The best shape of cluster for the Hubbard model on the fluorite net at n = 1

Spin-½ electrons move on an infinite three-dimensional lattice with sites A, B and C in each cell. Each cell's bonds, with the far end's cell offset in brackets, are A–B, A–C, A–C(1,0,0), B–A(1,0,0), A–C(0,1,0), B–A(0,1,0), A–C(0,0,1), B–A(0,0,1). Coordination numbers are 8 for A, and 4 for B and C.

  H = −Σ_bonds t T_ij + Σ_sites (U/2) q_i²,

with T_ij = Σ_σ (c†_iσ c_jσ + h.c.) and q_i = n_i − 1. Here t = 1 and U = 3. There is n = 1 electron per site, and e is the ground-state energy per site.

Which of these clusters of seven sites gives the highest lower bound on e? Sites are named by position, so B100 is site B of cell (1,0,0).
  (a) A000 B000 A001 B001 A010 A011 A100
  (b) A010 B010 A011 A100 B100 C101 A110
  (c) A011 B011 B101 B110 A111 C112 C121
  (d) B001 B010 A011 B011 C011 C012 C021
  (e) A010 B010 A011 A100 C101 A110 C110
  (f) A010 B010 A011 C011 A100 A110 C110
  (g) A001 B001 B010 A011 C011 A110 C111
  (h) A000 B000 A001 C001 A010 A100 C110
  (i) A000 B000 A001 C001 A010 C010 C011

Bounds are rounded outwards (lower ones down, upper ones up). Gaps come from the printed numbers.

Averaging a ground state over the lattice's symmetries keeps its energy and gives equivalent terms equal means. The equivalent sites are B ~ C. So if a cluster operator h has the same total coefficient, for each type of term, as one cell of H, then 3e = ⟨h⟩, which is at least the lowest level λ of h over all sectors of particle number and Sᶻ. Particle–hole symmetry makes a chemical potential unnecessary. A cluster's means refer to the lowest state of h, or to a mixture if there are several. A cell has eight bonds, so with the sites numbered as listed, equal weights are:
cluster | bonds | shape | weight of a bond | of a site (A, B)
(a) | 12 23 25 27 34 46 | tree | 4/3 | 1/5, 1
(b) | 12 23 27 45 46 57 | tree | 4/3 | 1/4, 2/3
(c) | 12 25 35 45 56 57 | tree | 4/3 | 1/2, 2/5
(d) | 13 23 34 35 36 37 | star | 4/3 | 1, 1/3
(e) | 12 17 23 26 45 47 67 | 4-ring, three dangling sites | 8/7 | 1/4, 2/3
(f) | 12 14 17 23 26 34 57 67 | two 4-rings, one dangling site | 1 | 1/4, 2/3
(g) | 12 15 24 34 36 45 47 67 | two 4-rings | 1 | 1/3, 1/2
(h) | 12 14 23 25 26 34 57 67 | two 4-rings | 1 | 1/4, 2/3
(i) | 12 14 16 23 25 34 37 56 57 | three 4-rings | 8/9 | 1/3, 1/2

Upper bounds come from trial states. Uncorrelated sites, filled at random so as to minimize just the on-site terms, have energy 0. A Hartree–Fock state (local spins up to 0.34, a net spin of 0.17 per site) gives e ≤ −1.1234. Separate rods holding 2/3 of the bonds, in matrix-product states of bond dimension 50, give e ≤ −0.8106. A gap is the distance from a lower bound to −1.1234, relative to the energy 1.1234 gained over the uncorrelated sites.

N lists the particle numbers in one optimal mixture, with uncertified probabilities.
cluster | equal weights | optimized weights | gap | N | seconds
(a) | −2.3887 | −2.0830 | 85% | 6 (0.03), 7 (0.94), 8 (0.03) | 2
(b) | −2.7831 | −2.4508 | 118% | 6 (0.13), 7 (0.74), 8 (0.13) | 1
(c) | −2.3297 | −1.9386 | 73% | 6 (0.17), 7 (0.66), 8 (0.17) | 1
(d) | −1.7981 | −1.7981 | 60% | 7 | 0.3
(e) | −2.4287 | −2.0754 | 85% | 6 (0.09), 7 (0.82), 8 (0.09) | 1
(f) | −2.2064 | −2.0277 | 80% | 6 (0.076), 7 (0.848), 8 (0.076) | 1
(g) | −2.0535 | −1.9619 | 75% | 6 (0.143), 7 (0.714), 8 (0.143) | 0.7
(h) | −2.0261 | −1.9231 | 71% | 6 (0.01), 7 (0.98), 8 (0.01) | 0.8
(i) | −2.1230 | −2.0244 | 80% | 7 | 0.7

Cluster (d) is best either way. More bonds do not settle it: (i) has 9, against 6 in (d). Reweighting helps (c) most, by 0.3911.

The weights of (b) round to
  h = −4.81(T_12 + T_23)/2 − 2.77 T_27 − 0.11 T_45 − 0.02 T_46 − 0.29 T_57 + 0.11(q_1² + q_3²)/2 + 0.08 q_4² + 1.31 q_7² + 3.08 q_2² − 0.07 q_5² − 0.01 q_6².
With 0, 1, 2, … electrons the lowest levels are about 4.50, −1.91, −6.48, −7.04, −7.26, −7.320, −7.352, −7.352, −7.352, −7.320, −7.26, −7.04, −6.48, −1.91, 4.50. The proved minimum gives e ≥ −7.3525/3 ≥ −2.4509. A separate certificate, not shown, has less rounded coefficients, and its own minimum over all particle numbers gives −2.4508.

The weights of (h) round to
  h = −5.82(T_12 + T_23 + T_25 + T_26)/4 − 2.18(T_14 + T_34 + T_57 + T_67)/4 + 1.5(q_1² + q_3² + q_5² + q_6²)/4 + 3.1 q_2² − 0.1(q_4² + q_7²)/2.
The levels are about 4.50, −0.49, −3.61, −4.52, −5.39, −5.58, −5.770, −5.769, −5.770, −5.58, −5.39, −4.52, −3.61, −0.49, 4.50. The proved minimum gives e ≥ −5.7697/3 ≥ −1.9233. A separate certificate with less rounded coefficients gives −1.9231.

For (d) the weights round to
  h = −8(T_13 + T_23 + T_34 + T_35 + T_36 + T_37)/6 + 1.5 q_3² + 3(q_1² + q_2² + q_4² + q_5² + q_6² + q_7²)/6.
The levels are about 4.50, 0.20, −3.30, −3.73, −4.17, −4.59, −5.02, −5.394, −5.02, −4.59, −4.17, −3.73, −3.30, 0.20, 4.50. The proved minimum gives e ≥ −5.3943/3 = −1.7981.

The gap 0.6747 of (d) splits among the terms of H by the difference of their uncertified means:
term | coefficient per site | mean in the bound | in the best trial state | part of the gap
T_ij | −8/3 | 0.8072 | 0.6041 | 0.542
q_i² on A | 0.5 | 0.4367 | 0.4359 | −0.0004
q_i² on B and C | 1 | 0.1361 | 0.2694 | 0.133

Two shapes can share H, each adding its own λ. Pairing (d) with (h) gives −1.7212, with (a) −1.7353, with (f) −1.7558, with (i) −1.7596, with (e) −1.7605, with (g) −1.7807 and with (b) −1.7963, and pairing it with (c) gains nothing at this precision.

Result: −1.7212 ≤ e ≤ −1.1234, a gap of 53%. The lower bound comes from pairing (d) with (h), by a separate certificate that is not shown.

With U tripled, the optimized bounds become (a) −1.2681, (b) −1.5417, (c) −1.2669, (d) −1.2008, (e) −1.2878, (f) −1.2165, (g) −1.2247, (h) −1.1495 and (i) −1.1936, so now (h) is best.